The valence population of Be in BeF from density matrices under an energy cap

BeF has a bond of 1.37 Å, with z pointing from Be to F. Ĥ is the Coulomb Hamiltonian of 9 electrons (4 more are frozen) in 8 orbitals: 3σ² 4σ² 1π⁴ 5σ¹ of Hartree–Fock (ROHF) in cc-pVTZ, and the 3 virtual combinations closest to the ANO-RCC-MB space. Its rounded integrals define a finite-basis problem, not the continuum one. Energies are in mEh, with totals counted from E(ROHF) = −114.159 Eh. The spin-averaged Fock levels are 3σ −1552 (87% on F), 4σ −688 (97% on F), 1π −629 (95% on F), 5σ −136 (100% on Be), 2π 158 (95% on Be) and 6σ 413 (84% on Be). Percentages are uncertified weights of orbitals on atoms and, below, of vectors in excitations i → a of the ROHF determinant (only the largest are listed).

ψ is the lowest of 616 ²A₁ states (in C₂v), and A is the valence population of Be, the number of electrons in its atomic orbitals. Operators are projected on these states. Atomic orbitals are the valence ANO-RCC-MB functions, projected on the active orbitals and Löwdin-orthogonalized. Enclose ⟨A⟩ in ψ by semidefinite programs over the 352 elements of the spin-averaged one- and two-electron density matrices, given the electron number N, the spin S and an upper bound U on the energy. Only the mean of S² is imposed, which is weaker than working in the state of largest S_z. Bounds are rounded outwards. Widths are taken from the printed bounds; other table entries, intermediate steps and diagnostics use unrounded values.

The one-electron matrix of A has the rounded eigenvalues 0 (×4), 1 (×4). Filling the unrounded ones from either end with 5 up spins and 4 down spins gives A₋ = 1 ≤ A ≤ A₊ = 8. Shell by shell, ROHF gives 2×0.1318 (3σ) + 2×0.0311 (4σ) + 4×0.0517 (1π) + 0.9972 (5σ) ≈ 1.530. Every state has ⟨O†O⟩ ≥ 0 for O ~ aa (D), a†a† (Q) and a†a (G), and ⟨O†O + OO†⟩ ≥ 0 for aaa (T1) and a†aa (T2). For O ~ a†a that keep its spin and spatial symmetry, the eigenstate ψ also obeys 8 Brillouin equations ⟨[Ĥ, O]⟩ = 0 (B) and, being the lowest, stability, ⟨[O†, [Ĥ, O]]⟩ ≥ 0 (St). So ⟨A⟩ lies between the extremes of A over all density matrices that pass these tests and have ⟨Ĥ⟩ ≤ U; no gap is needed. With U = −20.94, from full CI, verified dual solutions give these intervals, whose widths are in units of 0.0682, the distance from ROHF's 1.5300 to the uncertified true 1.5982:
conditions | largest block | seconds | energy ≥ | ⟨A⟩ | width
D and occupations ≤ 2 | 16 | 0.44 | −3155 | [A₋, 5.29] | 63
DQ | 16 | 0.52 | −111 | [1.40, 3.02] | 24
DQG | 24 | 1.4 | −23.4 | [1.53, 1.68] | 2.2
DQG + B | 24 | 1.3 | −23.4 | [1.576, 1.643] | 0.98
DQG + T1 + T2 | 160 | 30 | −21.30 | [1.573, 1.627] | 0.79
DQG + T1 + T2 + B | 160 | 32 | −21.30 | [1.588, 1.612] | 0.35

B removes 55% of the DQG width. It cannot raise the energy bound, since the relaxed set is closed under orbital rotations. T1 and T2 take the distance from that bound to U from 2.46 to 0.36, for which a square-root law predicts a width of 0.15×√(0.36/2.46) ≈ 0.057; it is 0.054. Keeping occupations between 0 and 2, DQG + B gives [1.53, 1.73] without D, [1.56, 1.72] without Q and [1.55, 2.96] without G.

On states of this N and S, with the squares O†O sorted by O's spin, the DQG certificates read, with rounded multipliers, A − 1.53 ⪰ 0.0138(U − Ĥ) + squares, whose mean in ψ includes 68% from singlet G, 12% from triplet G and 12% from singlet D; and 1.68 − A ⪰ 0.0152(U − Ĥ) + squares, whose mean in ψ includes 76% from singlet G, 11% from triplet G and 6.4% from singlet D. DQG's extreme one-electron density matrices (uncertified) differ most in:
element | of A | at the minimum | in ψ | at the maximum
1π–2π | 0.221 | 0.004 | 0.045 | 0.093
3σ–6σ | 0.332 | −0.021 | 0.0001 | 0.018
4σ–6σ | 0.156 | −0.011 | 0.006 | 0.020
1π (one orbital) | 0.052 | 1.991 | 1.989 | 1.978
The minimum has |⟨[Ĥ, O]⟩| = 93 for the rotation of 3σ into 6σ, and a violated doublet T2 condition, led by a†(5σ) a(5σ) a(4σ). The maximum has |⟨[Ĥ, O]⟩| = 88 for the rotation of 3σ into 6σ, and a violated doublet T2 condition, led by a†(2π) a(1π) a(6σ).

Looser caps give these intervals, beside the extremes over genuine states under the same cap:
cap U | all ²A₁ states (uncertified) | DQG | DQG + B | DQG + B + St
none | – | [A₋, A₊] | [1.40, 7.97] | [1.50, 5.38]
0 (ROHF) | [1.41, 1.82] | [1.40, 1.85] | [1.52, 1.74] | [1.52, 1.74]
−19.5 (CISD) | [1.55, 1.65] | [1.51, 1.70] | [1.569, 1.653] | [1.569, 1.653]
−20.94 (full CI) | [1.5939, 1.6024] | [1.53, 1.68] | [1.576, 1.643] | [1.576, 1.643]

Under the ROHF and CISD caps, DQG + B gives a narrower interval than perfect knowledge of which density matrices belong to states would. With no cap, B and St leave 55% of DQG's interval, and B alone 94%. The ROHF value, 1.53001, is first excluded by DQG + B, and DQG + T1 + T2 + B proves that correlation in this space raises ⟨A⟩ by 0.057 to 0.082. The net charge on Be, 2 − ⟨A⟩, lies in [0.388, 0.412].